TM gap above band 4 of a square photonic crystal of round rods, with plane group p4gm

Light in the plane of an infinite crystal obeys −∇²E = (2πν)² εE, for the field perpendicular to the plane, where ν is 1 over the vacuum wavelength. The cell is spanned by perpendicular vectors of length 1. With centres in fractional coordinates, ε = 9 in discs of radius 0.16 centred at (0.2, 0.7), (0.3, 0.2), (0.7, 0.8) and (0.8, 0.3); and ε = 1 elsewhere. Bound max ν₄(k) and min ν₅(k) over the Brillouin zone.

Bounds, including that on |k|, are rounded outwards (lower ones down, upper ones up). So are the percentages that bound gap/midgap, which come from the printed bounds on ν.

Wave vectors are listed in the reciprocal basis, so exp(2πi G·r) is periodic for integers G = (h, j), and |G|² = h² + j². The discs fill f = 4×π×0.16² ≈ 0.3217 of the cell. So ε has mean 3.574 and Fourier coefficients 8 × f F S, where F = 2J₁(x)/x at x = 2π|G| × radius, and S is the mean of exp(−2πi G·r) over the centres. These are the first few, with each entry calculated from unrounded values:

G | G² | x | F | S | coefficient
(1, 0) | 1 | 1.01 | 0.879 | 0 | 0
(1, 1) | 2 | 1.42 | 0.768 | −0.095 | −0.189
(2, 0) | 4 | 2.01 | 0.573 | −0.809 | −1.193
(2, 1) | 5 | 2.25 | 0.488 | 0.559 | 0.702
(2, 2) | 8 | 2.84 | 0.278 | 0.655 | 0.468
(3, 0) | 9 | 3.02 | 0.221 | 0 | 0
(3, 1) | 10 | 3.18 | 0.170 | 0.25 | 0.109

Write [g] for a function's matrix in the kept plane waves. Ritz's method, with [ε], gives upper bounds. By Cauchy–Schwarz, multiplication by a positive g is at least the operator that is [1/g]⁻¹ on those waves and 0 on the rest. Apply that to g = c − ε, with a constant c > 9. The omitted waves then decouple and see ε = c. So replacing [ε] by c − [1/g]⁻¹ gives lower bounds, so long as each omitted wave has |k + G|² ≥ cν².

Symmetry and time reversal leave 1/8 of the zone, a triangle with corners Γ = (0, 0), X = (1/2, 0) and M = (1/2, 1/2). There |k| ≤ 0.7072, so c = (least omitted |G| − 0.7072)²/0.8², rounded down, serves up to ν = 0.8. Where a coarse search puts the edges:

waves | next G² | c | ν₄ at (1/8, 1/8) | ν₅ at Γ | time
13 | 5 | 3.65 | ≤ 0.503, no lower bound | ≤ 0.707, no lower bound | 4 ms
45 | 16 | 16.9 | [0.478, 0.491] | [0.618, 0.646] | 9 ms
137 | 45 | 56.2 | [0.4881, 0.4897] | [0.6394, 0.6444] | 35 ms
349 | 113 | 153 | [0.48917, 0.48953] | [0.64258, 0.64355] | 0.3 s

With 349 waves, the symmetry points and corners have:

k | vacuum ν² | ν₄ | ν₅
Γ | 0, 1 (×4) | [0.486, 0.488] | [0.642, 0.644]
X | 1/4 (×2), 5/4 (×4) | [0.464, 0.466] | [0.679, 0.681]
M | 1/2 (×4), 5/2 (×8) | [0.359, 0.360] | [0.751, 0.752]

The quadratic form is convex in k. So on a triangle, the top Ritz value in the centre's four lowest states is greatest at a corner, and bounds ν₄ from above. Five triangles give ν₄ ≤ 0.4947:

corners | its ν there
Γ, (1/4, 0), (1/8, 1/8) | 0.4935, 0.4945, 0.4928
(1/8, 1/8), (1/4, 0), (1/4, 1/4) | 0.4926, 0.4943, 0.4826
(1/4, 0), X, (1/4, 1/4) | 0.4947, 0.4804, 0.4837
(1/4, 1/4), X, (1/2, 1/4) | 0.4765, 0.4902, 0.4357
(1/4, 1/4), (1/2, 1/4), M | 0.4857, 0.4323, 0.3689

For ν₅, take the lower-bound form, replace it by its tangent in k at the centre, and add a large penalty, of rank four, on its own four lowest states there. The least eigenvalue is then at most ν₅², and concave in k, so it's least at a corner. Five triangles give ν₅ ≥ 0.6370:

corners | its ν there
Γ, (1/8, 0), (1/8, 1/8) | 0.6370, 0.6462, 0.6531
(1/8, 0), (1/4, 0), (1/8, 1/8) | 0.6462, 0.6502, 0.6531
(1/8, 1/8), (1/4, 0), (1/4, 1/4) | 0.6551, 0.6410, 0.6788
(1/4, 0), X, (1/4, 1/4) | 0.6457, 0.6638, 0.6724
(1/4, 1/4), X, M | 0.6802, 0.6401, 0.7317

Now bisect the worst cell repeatedly, each half keeping its parent's bound if that is better.

triangles | max ν₄ ≤ | min ν₅ ≥ | gap/midgap ≥ | time
1 + 1 | 0.5525 | 0.5769 | 4.3% | 84 ms
5 + 5 | 0.4947 | 0.6370 | 25.1% | 0.5 s
20 + 20 | 0.4911 | 0.6425 | 26.7% | 2.1 s
80 + 20 | 0.4898 | 0.6425 | 26.9% | 3.8 s

So 0.4898 < ν < 0.6425 has no TM mode. Conversely ν₄ ≥ 0.4893 at (1/8, 3/32) and ν₅ ≤ 0.64355 at Γ, which encloses both edges and limits the ratio to 27.3%. Before rounding, the cutoff's uncertainty in those two levels makes up nearly all of the enclosures' combined width. Those two Ritz states hold 96% and 74% of their electric energy where ε = 9.

TE modes fill this gap: band 2 runs from below 0.38 at X to above 0.647 at Γ.

With 145 waves and other sizes:

radius | max ν₄ | min ν₅
0.13 | [0.534, 0.540] | [0.756, 0.765]
0.15 | [0.501, 0.505] | [0.674, 0.682]
0.17 | [0.475, 0.479] | [0.603, 0.610]
0.19 | [0.455, 0.458] | [0.541, 0.547]

Raising ε anywhere lowers every frequency, so 0.54 < ν < 0.541 stays free of TM modes even if each radius errs independently by up to 0.03.